Raising a lower bound a few operators at a time: 5 electrons in 4 orbitals of H₃C···H···SH with H1 1.48 Å from C and 1.44 Å from S

The reacting complex H₃C···H···SH, with H1 1.48 Å from C and 1.44 Å from S, in a straight line. Its heavy atoms lie in the xy plane. We keep 5 electrons in 4 localized ROHF/cc-pVDZ orbitals of the doublet, and freeze the other 22. Filled in the mean field: 1 = σ(H1–S), 2 = pz(S). Half filled: 3 = sp(C) − p(S). Empty: 4 = σ*(C–H1–S).

Let a_p and b_p remove an up and a down electron from orbital p, and E_pq = a_p†a_q + b_p†b_q. Then H = Σ h_pq E_pq + ½ Σ (pq|rs) (E_pq E_rs − δ_qr E_ps) is defined by these rounded integrals, with h_pq = h_qp and (pq|rs) = (qp|rs) = (rs|pq). Any others are set to zero. That can drop small repulsion integrals, apart from their mean field, which we add to h. With that and the rounding, this H is only a model of the active space. Energies are in millihartree.
h11 = −2275, h22 = −1779, h33 = −1561, h44 = −1423, h13 = 109, h14 = 97, h34 = 188
(11|11) = 562, (11|22) = 362, (11|33) = 377, (11|44) = 521, (22|22) = 462, (22|33) = 253, (22|44) = 337, (33|33) = 461, (33|44) = 402, (44|44) = 533
(12|12) = 20, (13|13) = 81, (14|14) = 117, (23|23) = 7, (24|24) = 14, (34|34) = 81
(11|13) = −35, (11|14) = −95, (11|34) = −39, (22|13) = −77, (22|14) = 33, (22|34) = −74, (33|13) = 70, (33|14) = −22, (33|34) = 76, (44|13) = 3, (44|14) = −107, (44|34) = −11
(12|23) = −11, (12|24) = 13, (13|14) = −29, (13|34) = 65, (14|34) = −3, (23|24) = −9

E₀ is the lowest energy of this finite-basis H for 5 electrons with total spin 1/2. ⟨H⟩ is linear in the moments γ_pq = ⟨E_pq⟩ and Γ(pq|rs) = ⟨E_pq E_rs⟩ − δ_qr γ_ps, the spin-free one- and two-electron reduced density matrices (RDMs). As H is real, we can take the state to be real, with γ_pq = γ_qp and Γ(pq|rs) = Γ(rs|pq) = Γ(qp|sr). Minimizing ⟨H⟩ over all values of the moments that meet a chosen set of necessary conditions is a semidefinite program, and gives a lower bound (the variational 2-RDM method, or bootstrap).

Our operators are the excitations E_pq, the triplet excitations M_pq = √6 b_p†a_q, the singlet pairs S_pq = b_q a_p + b_p a_q, the triplet pairs T_pq = √6 a_q a_p, the hole pairs S† and T†, and c_p = √2 a_p and c†. The square roots only clear fractions. Averaging a state over all directions of its spin leaves γ and Γ unchanged, so we always do so, for trial states too. Then γ and Γ determine the averages of our operators' products. Normal ordering gives
⟨E_pq†E_rs⟩ = δ_pr γ_qs + Γ(qp|rs)
⟨M_pq†M_rs⟩ = 3δ_pr γ_qs − Γ(qp|rs) − 2Γ(qs|rp)
⟨S_pq†S_rs⟩ = Γ(pr|qs) + Γ(ps|qr)
⟨T_pq†T_rs⟩ = Γ(pr|qs) − Γ(ps|qr)
For holes, add 2δ_pq w_rs + 2δ_rs w_pq − δ_ps w_rq − δ_rq w_ps to each Γ(pq|rs), where w = δ − γ.

The N-representability conditions that we impose are:
- Sum rules, two for the number of electrons and one for the total spin: Σ γ_pp = 5, Σ_r Γ(pq|rr) = 4γ_pq and Σ Γ(pq|qp) = −4.
- Box bounds: 0 ≤ γ_pp ≤ 2, 0 ≤ Γ(pp|qq) ≤ 4, and any other γ is within ±1 and Γ within ±2.
- ⟨A†A⟩ ≥ 0 for each single operator A above.
- The square O†O has ⟨O†O⟩ ≥ 0 for every real combination O of the operators in a chosen basis, so that their moment matrix ⟨A†B⟩ is positive semidefinite. It has a block for each type of operator, and the constant 1 counts as type E. Complete blocks give the P (S, T), Q (S†, T†) and G (E, M) conditions.

This H is small enough to diagonalize, so we do that first. To make a trial state, we take the main kets of the exact lowest state, and optimize and round their amplitudes. This trial state, which we don't normalize, gives an upper bound. In its kets, pq creates the singlet pair a_p†b_q† + a_q†b_p†, pp creates a_p†b_p†, and a lone p creates a_p†.
ψ = 100|11 22 3⟩ + 8|22 34 1⟩ − 8|22 44 3⟩ + 4|14 22 3⟩ − 3|22 33 1⟩ − 2|22 33 4⟩
Its energy is U ≈ −6082.900, and its correlation energy, counted from its first ket, is 17.9. The orbitals hold 1.98, 2.00, 1.00 and 0.02 electrons. By the gap we mean U minus the lower bound, and by a gain or loss a rise or fall of the lower bound. We also solve with complete blocks beforehand, and use that bound and E₀ to judge our progress and decide when to stop.

We start with the operators that come nearest to annihilating ψ, those whose ⟨A†A⟩ in ψ is under 0.2 times its average over all states with this number and spin:
Block E: E12, E13, E14, E21, E23, E24, E34, E44
Block M: all but M31, M32, M33, M41, M42 and M43
Block S: S14, S24, S33, S34, S44
Block S†: all but S34† and S44†
Block T: T14, T24, T34
Block T†: all but T34†
Block c: c4
Block c†: c1†, c2†
The bound is then −6819.

At each step we look for single operators or small groups that would rule out the current minimizer, and shortlist them, mainly by cheap estimates that use ψ. We try each candidate by solving again, and keep the one that raises the bound most per operator. Those that we show or work through are picked afterwards: the winner, and a sample that favours large gains and violations. Choices are made before rounding, and ties or very near ties are broken arbitrarily. Gains, losses and computed bounds follow from the rounded gaps, so a very small gain or loss shows as zero. Moments, matrix entries, weights and other diagnostics are each rounded from unrounded values, so they can disagree in the last digits, or show as zero when small. Numbers are computed in floating point unless they are called proved. Proved bounds are rounded outwards, and the windows between them come from the printed numbers, as do percentages. By the minimizer we mean the optimal moments, taken near their analytic centre if they aren't unique.

The dual solution is a certificate: it writes ⟨H⟩ as the bound plus nonnegative terms, such as weighted squares. A term's slack is its value in ψ, so the slacks add up to the gap and show where the bound, or ψ, falls short. In a tight certificate, an operator's square can therefore have a large weight only if the operator nearly annihilates ψ. A certificate's split into squares isn't unique, so squares that we quote in different places can come from different splits. In tables, O combines the new operators, and perhaps some already in the basis, so that its square has a negative average at the minimizer.

Step 1. The gap is 736. We try 28 candidates, and show 7.
Terms with most slack, taking at most one from each block: 130(2 + Γ(13|34)) has 243; 117(2 + Γ(14|14)) has 216; 58(2 − Γ(13|14)) has 115.
The off-diagonal moments that lower the minimizer's energy most, relative to ψ, are Γ(13|34) = −2 (−0.13 in ψ; coefficient 130 in ⟨H⟩, counting every term with this moment), γ13 = −1 (0.03 in ψ; coefficient 218 in ⟨H⟩), Γ(14|14) = −2 (−0.16 in ψ; coefficient 117 in ⟨H⟩) and γ14 = −1 (0.00 in ψ; coefficient 194 in ⟨H⟩).
add | O | ⟨O†O⟩ | in ψ | gain
E31 | E34 + 0.8 E31 | −4.2 | 0.45 | 355
M31 | M14 + 0.8 M31 | −7.7 | 1.9 | 167
M32 | M24 + 0.8 M32 | −7.7 | 1.9 | 38
M41 | M13 − M14 + M41 | −18 | 5.0 | 410
S11 | S34 − 0.6 S11 | −3.4 | 1.4 | 394
S34† | S11† − 0.9 S34† | −6.4 | 0.76 | 401
S44† | S11† − S13† + S44† | −12 | 3.4 | 324
We keep M41, which moves an electron from σ(H1–S) to σ*(C–H1–S) and flips its spin. To see why M14 and M41 go together, note that M14|22 44 3⟩ = −M41|11 22 3⟩. These kets have amplitudes −8 and 100 in ψ, so they cancel in M14 − 0.08 M41. Its square averages to 0.020 in ψ, against 0.058 for M14 alone. The new certificate has M41 in the square of M14 − 0.5 M13 + 0.33 M11 − 0.15 M41 + …, with weight 127, and its cross terms with M41 supply all of the coefficient 117 of Γ(14|14) in ⟨H⟩.

Step 2. The gap is 326. We try 22 candidates, and show 8.
Terms with most slack: 130(2 + Γ(13|34)) has 243.
Off the diagonal, the energy is lowered most by Γ(13|34) = −2 (−0.13 in ψ; coefficient 130 in ⟨H⟩), γ13 = −1 (0.03 in ψ; coefficient 218 in ⟨H⟩) and Γ(13|33) = −1.01 (0.03 in ψ; coefficient 140 in ⟨H⟩).
The minimizer has Γ(11|13) = −0.99 (0.03 in ψ; coefficient −70 in ⟨H⟩), γ11 = 1.96, Γ(11|11) = 1.93, Γ(11|33) = 2.01 and Γ(13|31) = −1.00. For O = M11 − 0.6 M31,
⟨O†O⟩ = [3γ11 − 3Γ(11|11)] + 0.36[3γ11 − 2Γ(11|33) − Γ(13|31)] + 3.6Γ(11|13) = 0.09 + 1.03 − 3.56 = −2.44, against 1.2 in ψ.
Adding M31 would constrain Γ(13|34), whose box-bound term has slack 243. It gains 116.
Other candidates:
add | O | ⟨O†O⟩ | in ψ | gain
E31 | E34 + 0.8 E31 | −2.6 | 0.45 | 234
M32 | M24 + 0.8 M32 | −7.7 | 1.9 | 37
M33 | M14 − 0.7 M33 | −4.2 | 1.2 | 239
M42 | M24 − 0.6 M42 | −5.1 | 2.1 | 59
M43 | M13 − 0.5 M43 | −1.3 | 0.64 | 61
S34† | S22† − 0.9 S34† | −6.4 | 0.81 | 273
T13 | T34 + 0.5 T13 | −1.2 | 0.63 | 89
We keep S34†, which puts a singlet pair into sp(C) − p(S) and σ*(C–H1–S). The new certificate has S34† in the square of S13† + 0.35 S34† − 0.31 S11† − 0.07 S22† + …, with weight 186, and its cross terms with S34† supply all of the coefficient 130 of Γ(13|34) in ⟨H⟩.

Step 3. The gap is 52.6. We try 18 candidates, and show 6.
Slack in each block or other part of the certificate, leaving out any that rounds to zero: box bounds 28, M 13, S 1, S† 10, T† 1.
Terms with most slack: 14(2 + Γ(24|24)) has 28; the square of S13† + 0.35 S34† − 0.33 S11† − 0.09 S22† + … with weight 180 has 9.
(a) The minimizer has Γ(24|24) = −2 (0.00 in ψ; coefficient 14 in ⟨H⟩), Γ(22|22) = 1.84 and Γ(44|44) = 0.04. For O = S44 + 0.6 S22,
⟨O†O⟩ = 2Γ(44|44) + 0.72Γ(22|22) + 2.4Γ(24|24) = 0.08 + 1.32 − 4.80 = −3.40, against 1.5 in ψ.
Adding S22 would constrain Γ(24|24), whose box-bound term has slack 28. It gains 26.1.
(b) The minimizer has γ22 = 1.92, γ44 = 0.07, Γ(22|44) = 0.10 and Γ(24|42) = −0.05. For O = M24 − 0.6 M42,
⟨O†O⟩ = [3γ44 − 2Γ(22|44) − Γ(24|42)] + 0.36[3γ22 − 2Γ(22|44) − Γ(24|42)] + 3.6Γ(24|24) = 0.06 + 2.02 − 7.20 = −5.12, against 2.1 in ψ.
Adding M42 would constrain Γ(24|24), whose box-bound term has slack 28. It gains 27.3.
(c) The minimizer has γ33 = 1.06 (1.00 in ψ) and Γ(13|34) = −0.35 (−0.13 in ψ; coefficient 130 in ⟨H⟩). For A = T13† and B = T34†,
⟨A†A⟩ = 6 − 3γ11 − 3γ33 + Γ(11|33) − Γ(13|31) = 0.00
⟨A†B⟩ = 3γ14 + Γ(13|34) − Γ(14|33) = −0.56, ⟨B†B⟩ = 6 − 3γ33 − 3γ44 + Γ(33|44) − Γ(34|43) = 2.73
So O = A + 0.2B has ⟨O†O⟩ = −0.11, against 0.091 in ψ.
Adding T34† gains 5.1.
Gains from other candidates: E31 → 10.7; E42 → 26.2; S44† → 36.6.
We keep S44†, which puts a singlet pair into σ*(C–H1–S). Note that S11†|22 44 3⟩ = S44†|11 22 3⟩. These kets have amplitudes −8 and 100 in ψ, so they cancel in S11† + 0.08 S44†. Its square averages to 0.0016 in ψ, against 0.027 for S11† alone. The new certificate has S44† in the square of S11† − 0.46 S14† − 0.17 S13† + 0.17 S22† + 0.15 S44† + …, with weight 139, and its cross terms with S44† supply all of the coefficient 14 of Γ(24|24) in ⟨H⟩.

If a square averages to −v at the minimizer, forcing it up to zero should raise the bound by about kv²/2, where k is its stiffness. A new operator often gains more than that, since it allows other squares too. One extra solve gives the stiffness of every square: 1/k = gᵀ(∇²Φ)⁻¹g, where g is the gradient of that average with respect to the independent moments, and Φ = −μ Σ log det is the interior-point solver's barrier, summed over the blocks and scalar inequalities, at the central path's point with μ = gap/200. These estimates can be a poor guide, so we leave them out at steps where box bounds account for much of the gap, and out of a step's table, or its set of worked examples, if that has an estimate far above the gap.

Step 4. The gap is 15.97. We try 17 candidates, and show 8.
Terms with most slack: the square of S13† + 0.25 S34† − 0.16 S11† − 0.12 S22† + … with weight 252 has 4.8; the square of E34 − 0.18 E44 + 0.15 E14 + 0.04 E13 with weight 125 has 2.7.
The minimizer has Γ(13|34) = −0.26 (−0.13 in ψ; coefficient 130 in ⟨H⟩), Γ(34|43) = −0.04 (0.00 in ψ; coefficient 81 in ⟨H⟩), Γ(14|33) = −0.06 (0.00 in ψ; coefficient −44 in ⟨H⟩), Γ(11|33) = 2.00, Γ(13|31) = −0.96 and Γ(33|44) = 0.06. For O = S34 + 0.3 S13,
⟨O†O⟩ = [Γ(33|44) + Γ(34|43)] + 0.09[Γ(11|33) + Γ(13|31)] + 0.6[Γ(13|34) + Γ(14|33)] = 0.020 + 0.094 − 0.192 = −0.078, against 0.035 in ψ.
Adding S13 would give the enlarged matrix the lowest eigenvalue −0.081, whose eigenvector's square has stiffness 1400, which suggests a gain of 4.6. It gains 7.78.
Other candidates:
add | lowest eigenvector of the enlarged matrix | eigenvalue −v | eigenvector's square in ψ | k | kv²/2 | gain
E11 | 0.9 E34 + 0.3 E14 − 0.2 E44 + 0.03 E11 + … | −0.0024 | 0.023 | 21000 | 0.06 | 0.21
E22 | 0.9 E34 + 0.3 E14 − 0.2 E44 + 0.03 E22 + … | −0.0030 | 0.023 | 18000 | 0.08 | 0.26
E31 | E34 + 0.3 E31 − 0.07 E44 + … | −0.11 | 0.034 | 880 | 5.3 | 9.45
M33 | M14 − 0.2 M11 − 0.2 M33 − 0.09 M41 + … | −0.085 | 0.031 | 2000 | 7.2 | 9.18
M43 | 0.9 M13 + 0.2 M14 − 0.2 M11 − 0.1 M43 + … | −0.038 | 0.039 | 710 | 0.51 | 0.65
S11 | 0.9 S44 + 0.3 S14 + 0.2 S33 + 0.1 S11 + … | −0.049 | 0.0093 | 3300 | 4.0 | 1.52
T34† | T13† + 0.2 T34† + 0.1 T14† | −0.071 | 0.052 | 950 | 2.4 | 3.35
We keep E31, which moves an electron from σ(H1–S) to sp(C) − p(S). Note that E34|22 34 1⟩ = −2 E31|11 22 3⟩ and E34|14 22 3⟩ = E31|11 22 3⟩. In ψ, |22 34 1⟩, |14 22 3⟩ and |11 22 3⟩ have amplitudes 8, 4 and 100, so they cancel in E34 + 0.12 E31. Its square averages to 0.0042 in ψ, against 0.020 for E34 alone. The new certificate has E31 in the square of E34 − 0.19 E44 + 0.17 E31 + 0.09 E14 + …, with weight 186, and its cross terms with E31 supply 62 of the coefficient 130 of Γ(13|34) in ⟨H⟩.

Step 5. The gap is 6.52. We try 17 candidates, and show 6.
Slack by part: E 1.4, M 2.3, S 0.3, S† 2.2, T† 0.3.
Off the diagonal, the energy is lowered most by Γ(14|14) = −0.21 (−0.16 in ψ; coefficient 117 in ⟨H⟩), γ34 = −0.017 (−0.005 in ψ; coefficient 376 in ⟨H⟩), γ13 = 0.015 (0.032 in ψ; coefficient 218 in ⟨H⟩) and Γ(13|34) = −0.156 (−0.128 in ψ; coefficient 130 in ⟨H⟩).
The minimizer has Γ(14|14) = −0.211 (−0.16 in ψ; coefficient 117 in ⟨H⟩), Γ(44|44) = 0.0092 (0.0126 in ψ) and Γ(11|11) = 1.96. For O = S44 + 0.1 S11,
⟨O†O⟩ = 2Γ(44|44) + 0.02Γ(11|11) + 0.4Γ(14|14) = 0.018 + 0.039 − 0.084 = −0.027, against 0.0016 in ψ.
Adding S11 would give eigenvalue −0.035 and stiffness 1500, so we expect 0.92. It gains 0.87.
Other candidates:
add | eigenvector | −v | in ψ | k | kv²/2 | gain
E11, E33 | 0.8 E34 + 0.4 E33 − 0.3 E44 − 0.2 E11 + … | −0.015 | 0.0042 | 7300 | 0.82 | 1.34
E22, E33 | 0.8 E34 + 0.5 E33 − 0.2 E22 − 0.2 E44 + … | −0.016 | 0.0058 | 8000 | 1.0 | 1.42
E41 | E14 + 0.1 E41 + 0.05 E34 + 0.03 E13 + … | −0.013 | 0.0015 | 6100 | 0.52 | 0.49
M33 | M14 − 0.1 M11 − 0.1 M41 − 0.1 M33 + … | −0.027 | 0.0061 | 11000 | 4.0 | 2.60
S13 | 0.8 S34 + 0.5 S33 + 0.3 S14 + 0.1 S13 + … | −0.012 | 0.0039 | 5300 | 0.38 | 0.52
We keep M33, which flips the spin in sp(C) − p(S).

Step 6. The gap is 3.92. We try 16 candidates, and show 9.
The minimizer has Γ(12|24) = 0.017 (−0.001 in ψ; coefficient 26 in ⟨H⟩) and Γ(24|42) = −0.027 (−0.022 in ψ; coefficient 14 in ⟨H⟩). For A = E24, B = E21, C = E23 and D = E42,
⟨A†A⟩ = γ44 + Γ(24|42) = 0.00123
⟨A†B⟩ = γ14 + Γ(12|24) = 0.00330, ⟨B†B⟩ = γ11 + Γ(12|21) = 0.0133
⟨A†C⟩ = γ34 + Γ(23|42) = −0.0020, ⟨B†C⟩ = γ13 + Γ(12|23) = −0.0001, ⟨C†C⟩ = γ33 + Γ(23|32) = 0.014
⟨A†D⟩ = Γ(24|24) = −0.0375, ⟨B†D⟩ = Γ(12|42) = 0.000, ⟨C†D⟩ = Γ(23|24) = 0.010, ⟨D†D⟩ = γ22 + Γ(24|42) = 1.96
So O = A − 0.2B + 0.1C + 0.02D has ⟨O†O⟩ = −0.00049, against 0.00079 in ψ.
Adding E42 would give eigenvalue −0.00057 and stiffness 130000, so we expect 0.02. It gains 0.04.
Other candidates:
add | eigenvector | −v | in ψ | k | kv²/2 | gain
1 | E34 + 0.2 E14 − 0.1 E44 + 0.03 + … | −0.00073 | 0.0064 | 210000 | 0.06 | 0.08
1, E33 | 0.8 E34 + 0.4 E33 + 0.1 E31 − 0.4 + … | −0.0087 | 0.0037 | 23000 | 0.87 | 1.04
S13 | 0.8 S34 + 0.5 S33 + 0.3 S14 + 0.1 S13 + … | −0.011 | 0.0029 | 5600 | 0.34 | 0.53
E11, E33 | 0.8 E34 + 0.5 E33 − 0.3 E44 − 0.2 E11 + … | −0.013 | 0.0031 | 9400 | 0.79 | 1.06
E22 | E34 + 0.2 E14 − 0.1 E44 + 0.013 E22 + … | −0.00065 | 0.0063 | 220000 | 0.05 | 0.07
E22, E33 | 0.9 E34 + 0.4 E33 − 0.2 E22 − 0.1 E44 + … | −0.0085 | 0.0045 | 15000 | 0.54 | 0.91
M31 | 0.9 M14 − 0.3 M44 − 0.2 M34 + 0.05 M31 + … | −0.0056 | 0.0081 | 20000 | 0.31 | 0.37
S11 | 0.9 S44 + 0.5 S33 + 0.1 S14 + 0.09 S11 + … | −0.012 | 0.0020 | 2400 | 0.17 | 0.20
We keep S13, which takes a singlet pair from σ(H1–S) and sp(C) − p(S). Note that S34|22 34 1⟩ = −2 S13|11 22 3⟩ and S34|14 22 3⟩ = S13|11 22 3⟩. In ψ, |22 34 1⟩, |14 22 3⟩ and |11 22 3⟩ have amplitudes 8, 4 and 100, so they cancel in S34 + 0.12 S13. Its square averages to 0.0048 in ψ, against 0.021 for S34 alone. The new certificate has S13 in the square of S34 + 0.57 S33 + 0.52 S14 + 0.1 S13 + …, with weight 56.

Step 7. The gap is 3.39. We try 19 candidates, and show 6.
Terms with most slack: the square of S13† − 0.6 S11† − 0.47 S22† + 0.18 S34† + … with weight 115 has 1.1; the square of E34 − 0.17 E44 + 0.14 E31 + 0.08 E14 + … with weight 117 has 0.7; the square of M14 + 0.28 M34 − 0.21 M11 + 0.16 M44 + … with weight 96 has 0.44.
(a) The minimizer has Γ(34|34) = −0.023 (0.000 in ψ; coefficient 81 in ⟨H⟩), Γ(11|11) = 1.97, Γ(13|13) = 0.00, Γ(14|14) = −0.191, Γ(33|33) = 0.033 and Γ(44|44) = 0.020. For O = S44 + 0.5 S33 + 0.1 S11,
⟨O†O⟩ = 2Γ(44|44) + 0.5Γ(33|33) + 0.02Γ(11|11) + 2Γ(34|34) + 0.4Γ(14|14) + 0.2Γ(13|13) = 0.040 + 0.017 + 0.039 − 0.046 − 0.076 + 0.000 = −0.026, against 0.0029 in ψ.
Adding S11 would give eigenvalue −0.029 and stiffness 3400, so we expect 1.4. It gains 0.75.
(b) The minimizer has γ34 = −0.017 (−0.005 in ψ; coefficient 376 in ⟨H⟩) and Γ(11|33) = 1.999 (1.977 in ψ). For A = E33, B = E34, C = E44 and D = E11,
⟨A†A⟩ = γ33 + Γ(33|33) = 1.0491
⟨A†B⟩ = γ34 + Γ(33|34) = −0.0324, ⟨B†B⟩ = γ44 + Γ(34|43) = 0.0204
⟨A†C⟩ = Γ(33|44) = 0.0330, ⟨B†C⟩ = Γ(34|44) = 0.0066, ⟨C†C⟩ = γ44 + Γ(44|44) = 0.047
⟨A†D⟩ = Γ(11|33) = 1.9987, ⟨B†D⟩ = Γ(11|34) = −0.0262, ⟨C†D⟩ = Γ(11|44) = 0.008, ⟨D†D⟩ = γ11 + Γ(11|11) = 3.938
So O = A + B − 0.7C − 0.5D has ⟨O†O⟩ = −0.010, against 0.010 in ψ.
Adding E11 and E33 would give eigenvalue −0.010 and stiffness 14000, so we expect 0.70. They gain 0.64, and separately they gain 0.02 and 0.08.
Gains from other candidates: E11, E33 and E41 → 0.67; E41 → 0.06; E42 → 0.05; M31 → 0.38.
We keep S11, which takes a singlet pair from σ(H1–S). Note that S44|22 44 3⟩ = S11|11 22 3⟩. These kets have amplitudes −8 and 100 in ψ, so they cancel in S44 + 0.08 S11. Its square averages to 0 in ψ, against 0.025 for S44 alone. The new certificate has S11 in the square of S44 − 0.67 S34 − 0.54 S14 + 0.1 S11 + …, with weight 30.

Step 8. The gap is 2.635. We try 16 candidates, and show 8.
(a) The minimizer has Γ(14|14) = −0.185 (−0.157 in ψ; coefficient 117 in ⟨H⟩). For A = M14, B = M41, C = M33 and D = M31,
⟨A†A⟩ = 3γ44 − 2Γ(11|44) − Γ(14|41) = 0.0711
⟨A†B⟩ = −3Γ(14|14) = 0.5565, ⟨B†B⟩ = 3γ11 − 2Γ(11|44) − Γ(14|41) = 5.91
⟨A†C⟩ = −2Γ(13|34) − Γ(14|33) = 0.251, ⟨B†C⟩ = −2Γ(13|34) − Γ(14|33) = 0.25, ⟨C†C⟩ = 3γ33 − 3Γ(33|33) = 2.96
⟨A†D⟩ = −3Γ(13|14) = −0.104, ⟨B†D⟩ = −2Γ(11|34) − Γ(13|41) = 0.04, ⟨C†D⟩ = 3γ13 − 3Γ(13|33) = 0.00, ⟨D†D⟩ = 3γ11 − 2Γ(11|33) − Γ(13|31) = 2.92
So O = A − 0.1B − 0.08C + 0.04D has ⟨O†O⟩ = −0.0023, against 0.0051 in ψ.
Adding M31 would give eigenvalue −0.0036 and stiffness 21000, so we expect 0.14. It gains 0.227.
(b) The minimizer has Γ(12|24) = 0.012 (−0.001 in ψ; coefficient 26 in ⟨H⟩). For A = E24, B = E21 and C = E42,
⟨A†A⟩ = γ44 + Γ(24|42) = 0.00231
⟨A†B⟩ = γ14 + Γ(12|24) = 0.00436, ⟨B†B⟩ = γ11 + Γ(12|21) = 0.0100
⟨A†C⟩ = Γ(24|24) = −0.040, ⟨B†C⟩ = Γ(12|42) = 0.000, ⟨C†C⟩ = γ22 + Γ(24|42) = 1.96
So O = A − 0.4B + 0.02C has ⟨O†O⟩ = −0.00039, against 0.00079 in ψ.
Adding E42 would give eigenvalue −0.00057 and stiffness 180000, so we expect 0.029. It gains 0.048.
Gains from other candidates: E11 and E33 → 0.258; E11, E33 and E41 → 0.278; E22, E33 and E41 → 0.234; E33 → 0.038; E43 → 0.030; S22 → 0.056.
We keep M31, which moves an electron from σ(H1–S) to sp(C) − p(S) and flips its spin. The new certificate has M31 in the square of M14 − 0.09 M41 − 0.08 M44 + 0.022 M31 + …, with weight 126, and its cross terms with M31 supply −17 of the coefficient −58 of Γ(13|14) in ⟨H⟩.

Step 9. The gap is 2.408. We try 15 candidates, and show 11.
Slack by part: E 0.39, M 0.30, S 0.37, S† 1.35.
Terms with most slack: the square of S13† + 0.28 S14† + 0.21 S33† − 0.15 S11† + … with weight 171 has 0.8; the square of E34 + 0.14 E31 − 0.08 E14 − 0.07 E44 + … with weight 76 has 0.36.
(a) The minimizer has γ34 = −0.024 (−0.005 in ψ; coefficient 376 in ⟨H⟩) and Γ(33|34) = −0.014 (−0.005 in ψ; coefficient 152 in ⟨H⟩). For A = E34, B = E33, C = E11 and D = E31,
⟨A†A⟩ = γ44 + Γ(34|43) = 0.0194
⟨A†B⟩ = γ34 + Γ(33|34) = −0.0379, ⟨B†B⟩ = γ33 + Γ(33|33) = 1.048
⟨A†C⟩ = Γ(11|34) = −0.0390, ⟨B†C⟩ = Γ(11|33) = 1.999, ⟨C†C⟩ = γ11 + Γ(11|11) = 3.94
⟨A†D⟩ = γ14 + Γ(13|34) = −0.137, ⟨B†D⟩ = γ13 + Γ(13|33) = 0.062, ⟨C†D⟩ = Γ(11|13) = 0.029, ⟨D†D⟩ = γ11 + Γ(13|31) = 0.98
So O = A + 0.33B − 0.16C + 0.1D has ⟨O†O⟩ = −0.0037, against 0.0040 in ψ.
Adding E11 and E33 would give eigenvalue −0.0079 and stiffness 10000, so we expect 0.31. They gain 0.314, and separately they gain 0.021 and 0.063.
(b) The minimizer has Γ(34|43) = −0.007 (−0.002 in ψ; coefficient 81 in ⟨H⟩). For A = E34, B = E31 and C = E33,
⟨A†A⟩ = γ44 + Γ(34|43) = 0.01945
⟨A†B⟩ = γ14 + Γ(13|34) = −0.1366, ⟨B†B⟩ = γ11 + Γ(13|31) = 0.977
⟨A†C⟩ = γ34 + Γ(33|34) = −0.0379, ⟨B†C⟩ = γ13 + Γ(13|33) = 0.062, ⟨C†C⟩ = γ33 + Γ(33|33) = 1.05
So O = A + 0.14B + 0.03C has ⟨O†O⟩ = −0.00046, against 0.0051 in ψ.
Adding E33 would give eigenvalue −0.0010 and stiffness 150000, so we expect 0.075. It gains 0.063.
Gains from other candidates: the constant → 0.031; the constant and E33 → 0.269; E11, E33 and E41 → 0.364; E22 → 0.026; E22 and E33 → 0.208; E41 → 0.021; E43 → 0.089; M43 → 0.004; S22 → 0.054.
We keep E11 and E33. The sum E11 + E44 counts the electrons in σ(H1–S) and σ*(C–H1–S) together, and that number fluctuates much less than its parts: its variance is 0.0013 in ψ, against 0.036 for E11 alone. The new certificate has E11 in the square of E34 + 0.43 E33 − 0.21 E11 − 0.19 E44 + …, with weight 77, and its cross terms with E11 supply −32 of the coefficient −78 of Γ(11|34) in ⟨H⟩.

With 10 operators added, the bound is −6084.994 and the gap is 2.094. We stop here, because little is left to gain in this way.

To judge what completing one block would gain, we can add up kv²/2 over the negative eigenvectors that it would have at the last minimizer:
block | lowest eigenvalue | Σ kv²/2 | gain
E | −0.0026 | 0.15 | 0.332
M | −0.00070 | 0.002 | 0.007
S | −0.00082 | 0.009 | 0.037
T | 0.0084 | 0 | 0.000
T† | 0 | 0 | 0.000
Completing every block, which gives all of P, Q and G, would leave a gap of 1.752. Adding the T1 and T2 conditions as well, ⟨O†O + OO†⟩ ≥ 0 for every cubic O, would leave 0.368.

The sum-of-squares certificate for the conditions that we chose, rounded to rational numbers and verified in exact arithmetic, proves E₀ ≥ −6084.995. These are some of its main squares:
weight | operator | slack
171 | S13† + 0.21 S33† − 0.13 S11† + 0.13 S34† + … | 0.72
150 | M14 − 0.1 M13 − 0.09 M41 − 0.08 M33 + … | 0.27
105 | S34 + 0.22 S33 + 0.12 S13 + 0.08 S14 + … | 0.35
77 | E34 + 0.43 E33 − 0.21 E11 − 0.19 E44 + … | 0.24
65 | S11† + 0.09 S44† − 0.04 S34† | 0.04
61 | S14 − 0.58 S44 − 0.48 S33 − 0.05 S11 + … | 0.03
Since S13† puts an electron into the nearly full σ(H1–S), it nearly annihilates ψ, and its square averages to only 0.020 there.

With the trial state, we have proved −6084.995 ≤ E₀ ≤ −6082.900, a window of 2.095, or 12% of ψ's correlation energy. Our earlier diagonalization gave E₀ ≈ −6083.247, so the lower bound is off by 1.748 and the upper by 0.347.